Particular solutions in a convex pentagon

The vertices are A(0, 0), B(8, 0), C(6, 3), D(2, 8) and E(0, 7), anticlockwise. Enclose the lowest eigenvalues of the continuum −∇² with hard walls.

Bounds are rounded outwards (lower ones down, upper ones up), and the relative error ε is rounded up.

In polar coordinates about a corner, with θ = 0 on the next side and continuous across the polygon, write [ν] = J_ν(0.753r) sin νθ. If ν is a multiple of 180°/angle, this vanishes on both adjacent sides. The sum u of the terms below solves −∇²u = 0.753²u exactly, and is fitted to be small on the walls. Every fit starts from an accurate finite-element estimate of the level.

corner | angle | terms | r, θ at (2.5, 3) | value there
A | 90° | 0.9[2] − 0.09[4] | 3.905, 50.2° | 0.4331
B | 56.31° | −2.31[3.197] | 6.265, 27.7° | −0.9641
C | 175.03° | −0.24[1.028] + 0.77[2.057] + 0.9[3.085] − 1.86[4.114] | 3.500, 51.3° | 0.3943
D | 102.09° | 0.57[1.763] − 3.6[3.526] | 5.025, 69.1° | 1.2466
E | 116.57° | 0.07[1.544] − 0.32[3.088] − 0.09[4.633] | 4.717, 32.0° | −0.1065

side | u at its midpoint, corner by corner | proved bound on its size along the side
AB | −0.5925 + 0.6808 − 0.0794 = 0.0089 | 0.017
BC | −0.0577 + 0.0501 + 0.0148 = 0.0072 | 0.0099
CD | 0.0252 − 0.1128 + 0.0938 = 0.0062 | 0.018
DE | −0.0232 + 0.2894 − 0.2601 = 0.0061 | 0.014
EA | −0.0293 + 0.5675 − 0.5554 = −0.0172 | 0.020

On the disc of radius 2.5 about (2.5, 3), the angular mean of u is 1.003 J₀(0.753r), whose square integrates to 1.003²π×2.5²(J₀² + J₁²), with J₀ = 0.292 and J₁ = 0.582 at the rim. So ‖u‖ ≥ 2.89. Then ε = (wall maximum)√area/‖u‖ ≤ 0.020√40/2.89 ≤ 0.044, and Moler–Payne puts a level between 0.753²/(1 ± ε), in [0.543, 0.594]. It is λ₁, since finite elements prove λ₂ ≥ 1.13. Longer sums, with the wavenumber refitted, give:

terms | relative error ε | lower | upper | time
16 | 0.013 | 0.561 | 0.577 | 0.2 s
24 | 0.0011 | 0.5683 | 0.5696 | 0.3 s
32 | 5.3×10⁻⁶ | 0.5689488 | 0.5689549 | 0.3 s
40 | 2.2×10⁻⁶ | 0.5689506 | 0.5689532 | 0.4 s
48 | 1.5×10⁻⁷ | 0.56895178 | 0.56895196 | 0.5 s

With one corner left out and all 32 terms placed at the others, ε is 0.0069 without C (ν = 1.028), 0.0042 without E (ν = 1.544), 0.0016 without D (ν = 1.763), 0.00025 without B (ν = 3.197) and 7.8×10⁻⁵ without A (ν = 2).

Higher levels are enclosed in the same way, and numbered by finite-element bounds on their neighbours.

level | the one before ≤ | the next ≥ | ε, 48 terms | enclosure
2 | 0.569 | 1.49 | 5.3×10⁻⁷ | 1.1403393 to 1.1403406
3 | 1.15 | 1.93 | 7.6×10⁻⁷ | 1.5109964 to 1.5109988
4 | 1.52 | 2.34 | 3.1×10⁻⁶ | 1.958368 to 1.958381